A one-dimensional cluster A₃B₂ with contact forces

The real line holds three bosons A of mass 3 and two bosons B of mass 1. H = Σpᵢ²/2mᵢ + Σgᵢⱼδ(xᵢ − xⱼ) over ten pairs (ħ = 1), where g(AA) = −1, g(AB) = −1 and g(BB) = −2. Is A₃B₂ stable, and where is the bottom E of its spectrum?

Decimal bounds, including those on the margin of stability, are rounded outwards (lower ones down, upper ones up). Percentages come from the printed bounds.

A pair of reduced mass μ has the cusp exp(−κ|x|), with κ = −μg: κ(AA) = 1 × 3/2 = 3/2, κ(AB) = 1 × 3/4 = 3/4 and κ(BB) = 2 × 1/2 = 1. So A₂ is bound at −½ × 3/2 × 1 = −3/4, AB is bound at −½ × 3/4 × 1 = −3/8 and B₂ is bound at −½ × 1 × 2 = −1.

Hall–Post: the internal kinetic energy is the sum of the pairs' relative ones with weights (mᵢ + mⱼ)/11, and each weight divides that pair's energy. That gives E ≥ −3 × (3/4)/(6/11) − 6 × (3/8)/(4/11) − 1/(2/11) = −253/16 = −15.8125.

Barta: E is at least the least Hψ/ψ of any positive ψ. The product ψ of the ten cusps cancels every δ, and decays in each gap at the rate a = Σκ of the pairs spanning it. With vᵢ = −∂ᵢ ln ψ/mᵢ, the six orderings up to reflection have
ordering | a | v | Hψ/ψ = −Σ½mv² | probability, rounded to sum to 1
AAABB | 9/2, 6, 9/2, 13/4 | −3/2, −1/2, 1/2, 5/4, 13/4 | −27/8 − 3/8 − 3/8 − 25/32 − 169/32 = −163/16 | 0.2733
AABAB | 9/2, 6, 25/4, 13/4 | −3/2, −1/2, −1/4, 1, 13/4 | −27/8 − 3/8 − 1/32 − 3/2 − 169/32 = −169/16 | 0.1967
AABBA | 9/2, 6, 25/4, 9/2 | −3/2, −1/2, −1/4, 7/4, 3/2 | −27/8 − 3/8 − 1/32 − 49/32 − 27/8 = −139/16 | 0.1421
ABAAB | 9/2, 25/4, 25/4, 13/4 | −3/2, −7/4, 0, 1, 13/4 | −27/8 − 49/32 − 3/2 − 169/32 = −187/16 | 0.1889
ABABA | 9/2, 25/4, 25/4, 9/2 | −3/2, −7/4, 0, 7/4, 3/2 | −27/8 − 49/32 − 49/32 − 27/8 = −157/16 | 0.0682
BAAAB | 13/4, 25/4, 25/4, 13/4 | −13/4, −1, 0, 1, 13/4 | −169/32 − 3/2 − 3/2 − 169/32 = −217/16 | 0.1308
The least value, in BAAAB, proves E ≥ −217/16 = −13.5625. The probabilities go as 1/Πa, halved for ABABA and BAAAB with no separate mirror image, and averaging with their unrounded values gives E ≤ −10.7472.

The v need not be a gradient. Squaring ∂ᵢ + mᵢvᵢ proves E ≥ −max Σ½mv² whenever the separation speeds of two neighbours, before and after their exchange, add up to at least −2g: 2 for AA, 2 for AB and 4 for BB. The optimum rounds to this, with v reversed and negated in mirror images.
ordering | v | Σ½mv²
AAABB | −1.53, −0.53, 0.47, 1.36, 3.36 | 10.83365
AABAB | −1.57, −0.57, −0.01, 1.1, 3.12 | 10.86695
AABBA | −1.64, −0.64, −0.23, 1.77, 1.75 | 10.83545
ABAAB | −1.6, −1.4, 0.04, 1.04, 2.96 | 10.8256
ABABA | −1.67, −1.59, 0, 1.59, 1.67 | 10.8948
BAAAB | −2.8, −1, 0, 1, 2.8 | 10.84
In AAABB, for instance, AA has 2 × 1 = 2, AB has 0.89 + 1.11 = 2 with AABAB and BB has 2 × 2 = 4. Hence E ≥ −10.8948.

For an upper bound, let the rate in a gap depend freely on the two groups that it separates: a = 4.7 for A–A₂B₂, 3.1 for B–A₃B, 6.2 for A₂–AB₂, 6.3 for AB–A₂B and 4.5 for B₂–A₃.
ordering | probability | v | Σ½mv² | contacts Σga
AAABB | 0.2737 | −47/30, −0.5, 17/30, 1.4, 3.1 | 10.32 | −4.7 − 6.2 − 4.5 − 6.2 = −21.6
AABAB | 0.1955 | −47/30, −0.5, −0.1, 16/15, 3.1 | 10.57 | −4.7 − 6.2 − 6.3 − 3.1 = −20.3
AABBA | 0.1290 | −47/30, −0.5, −0.1, 1.6, 47/30 | 9.023 | −4.7 − 6.2 − 12.6 − 4.7 = −28.2
ABAAB | 0.1924 | −47/30, −1.6, 0, 16/15, 3.1 | 11.47 | −4.7 − 6.3 − 6.3 − 3.1 = −20.4
ABABA | 0.0635 | −47/30, −1.6, 0, 1.6, 47/30 | 9.923 | −4.7 − 6.3 − 6.3 − 4.7 = −22
BAAAB | 0.1459 | −3.1, −16/15, 0, 16/15, 3.1 | 13.02 | −3.1 − 6.3 − 6.3 − 3.1 = −18.8
The unrounded entries give E ≤ −10.7887, and sums of 3, 8 and 24 such functions, with identical particles told apart and then symmetrized, give −10.7970, −10.8096 and −10.8122 (3.0 s).

Against E ≤ −10.8122, relative gaps are 46% for Hall–Post, 25% for Barta and 0.29% for the unrounded v, whose bound is −10.8434 (9 ms). Uncertified, the optimum's multipliers (and the trial state) give probability 0.262 (0.264) to AAABB, 0.200 (0.196) to ABAAB and 0.193 (0.193) to AABAB, the trial state's three likeliest orderings, while ⟨δ⟩ is 2.49 (2.51) for AA, 1.80 (1.79) for AB and 1.69 (1.66) for BB.

The same bound on the fragments gives thresholds of at least −5.5416 for B + A₃B, at least −5.3516 for A + A₂B₂, −4 for B₂ + A₃, at least −3.0629 for A₂ + AB₂ and at least −2.3478 for AB + A₂B. So A₃B₂ is stable, by at least 5.2706, or about 49% of |E|.